Temple's bound for H₈⁷⁺ as a piece of the square lattice

Nuclei 1–8, each of charge 1, are fixed in the xy plane at (0,2), (1,0), (1,1), (1,2), (2,0), (2,1), (2,2) and (3,2), in units of 1.2. An electron in ℝ³, at distances r₁, …, r₈ from them, has H = −½Δ − 1/r₁ − … − 1/r₈ in atomic units. We enclose its ground energy E from a trial function's mean ⟨H⟩ and variance σ².

Bounds are rounded outwards (lower ones down, upper ones up), and gaps come from the printed numbers. Each basis's ⟨H⟩ and Eckart's numerator are rounded up, and ρ and Eckart's denominator down.

The point group C₂v makes the sites within {1,8}, {2,5}, {3,6} and {4,7} equivalent. The distances, which the sums use unrounded, are
site | to 1 | to 2 | to 3 | to 4 | to 5 | to 6 | to 7 | to 8 | others' charge/distance, summed | ⟨H⟩ in its 1s orbital
1 | 0 | 2.68 | 1.70 | 1.2 | 3.39 | 2.68 | 2.4 | 3.6 | 3.16 | −3.41
2 | 2.68 | 0 | 1.2 | 2.4 | 1.2 | 1.70 | 2.68 | 3.39 | 3.71 | −3.80
3 | 1.70 | 1.2 | 0 | 1.2 | 1.70 | 1.2 | 1.70 | 2.68 | 4.64 | −4.48
4 | 1.2 | 2.4 | 1.2 | 0 | 2.68 | 1.70 | 1.2 | 2.4 | 4.30 | −4.21

The ground state has no node, so the group leaves it unchanged, and all trial functions below are invariant too. If ρ is at most the next level of that symmetry, then ⟨(H−E)(H−ρ)⟩ ≥ 0, so E ≥ ⟨H⟩ − σ²/(ρ − ⟨H⟩) once ⟨H⟩ < ρ. Birman–Schwinger with N Sturmian shells on each of the 8 sites and a bounded tail certifies these floors under the first three such levels:
N | lowest | second | third | time
2 | −6.37 | −5.99 | −5.60 | 40 ms
4 | −5.34 | −4.46 | −3.60 | 40 ms
6 | −5.28 | −4.32 | −3.35 | 0.1 s
8 | −5.27 | −4.30 | −3.32 | 0.3 s
12 | −5.261 | −4.286 | −3.300 | 4.0 s
So take ρ = −4.29.

As a first trial function u, add up
−e^(−0.3rᵢ²) + e^(−2.5rᵢ²) for i = 1,8;
−e^(−0.3rᵢ²) + 3e^(−2.5rᵢ²) for i = 2,5;
3e^(−0.3rᵢ²) + 10e^(−2.5rᵢ²) for i = 3,6;
6e^(−2.5rᵢ²) for i = 4,7.
With T = −½Δ and V = T − H, normalized u has ⟨T⟩ = 1.274, ⟨V⟩ = 6.352, ‖Tu‖² = 5.09, 2⟨Tu,Vu⟩ = 20.70 and ⟨V²⟩ = 43.48. So ⟨H⟩ is in [−5.079, −5.078] and σ² = ‖Hu‖² − ⟨H⟩² ≈ 5.09 − 20.70 + 43.48 − 25.79, from unrounded integrals, is at most 2.08, which gives E ≥ −5.079 − 2.08/0.788 ≥ −7.72.

Now give each site Gaussians with exponents 0.06×2.5ʲ, j = 0–31 for s, 1–10 for p, 1–6 for d and 2–4 for f, and keep their combinations of that symmetry; the interval integrals take 55 s. Temple uses the Ritz vector, and Lehmann's bound is Temple's maximized over the basis, which grows in j or in angular momentum, whichever gives the smaller σ². The split is the percentage of σ² within 0.08 of a site, from 0.08 to 0.8, and beyond 0.8 (uncertified).
basis | size | ⟨H⟩ | σ² ≤ | split | Temple | Lehmann | its gap/(−E)
s, j≤3 | 16 | −5.177 | 1.22 | 37/52/11 | −6.56 | −6.47 | 25%
s, j≤6 | 28 | −5.226 | 0.600 | 66/26/8 | −5.87 | −5.83 | 11%
s, j≤10 | 44 | −5.227 | 0.235 | 35/45/20 | −5.48 | −5.47 | 4.6%
sp, j≤10 | 124 | −5.2576 | 0.0936 | 85/12/3 | −5.355 | −5.351 | 1.8%
sp, j≤15 | 144 | −5.2576 | 0.0238 | 42/46/12 | −5.283 | −5.278 | 0.39%
spd, j≤15 | 216 | −5.25857 | 0.00916 | 93/5/2 | −5.2681 | −5.2677 | 0.17%
spd, j≤20 | 236 | −5.25857 | 0.00155 | 58/31/11 | −5.2602 | −5.2600 | 0.027%
spd, j≤25 | 256 | −5.258579 | 0.000792 | 18/60/22 | −5.25940 | −5.25921 | 0.012%
spdf, j≤25 | 304 | −5.258603 | 0.000194 | 56/28/16 | −5.25881 | −5.25877 | 0.0032%
spdf, j≤31 | 328 | −5.2586037 | 0.000112 | 23/48/29 | −5.258720 | −5.258681 | 0.0015%
In the last row Temple's bound is 0.000112/0.969 ≈ 0.00012 under ⟨H⟩, and beats the Sturmian floor −5.261.

Raising the top exponent from 55879 to 5.5×10⁶ divides σ² by 5.9 and lifts Temple's bound by 0.0079, while the unrounded ⟨H⟩ moves by 6×10⁻⁹. A missing cusp costs variance in proportion to (charge × ψ)² at the site. The best ψ has |ψ| = 0.093 at {1,8}, |ψ| = 0.21 at {2,5}, |ψ| = 0.59 at {3,6} and |ψ| = 0.39 at {4,7}, which, counting every site, predicts shares of 2%, 8%, 63% and 27% (rounded to total 100%); within 0.08 of the sites, the row spd, j≤15 has 2%, 8%, 62% and 28%.

Leaving out some of the 328 functions moves the two unrounded bounds as follows:
left out | ⟨H⟩ rises by | Lehmann falls by
j>10 | 5.2×10⁻⁶ | 0.082
exponents up to 0.15 | 1.4×10⁻⁶ | 1.0×10⁻⁵
p | 0.00086 | 0.016
d | 0.00039 | 0.0055
f | 2.4×10⁻⁵ | 0.00044
those on {1,8} | 0.00057 | 0.0024
those on {2,5} | 0.0030 | 0.0024
those on {3,6} | 0.028 | 0.13
those on {4,7} | 0.011 | 0.0089

The second level's floor from N = 2, −5.99, is under E itself and can't serve as ρ. With ρ = −4.46 from N = 4, Temple's last gap would be 0.00014 in place of 0.00012. Lehmann's method with two levels under ρ = −3.3 gives E ≥ −5.258642. Its floor for the second level of this symmetry, with the second Ritz value, puts that level in [−4.282461, −4.282406], which is [0.976142, 0.976236] above E. By Eckart's inequality, at most (⟨H⟩ − E)/(ρ − E) ≤ 3.9×10⁻⁵/0.968 ≤ 4.1×10⁻⁵ of the last Ritz vector's squared norm lies outside the true state. Altogether −5.258642 ≤ E ≤ −5.2586037.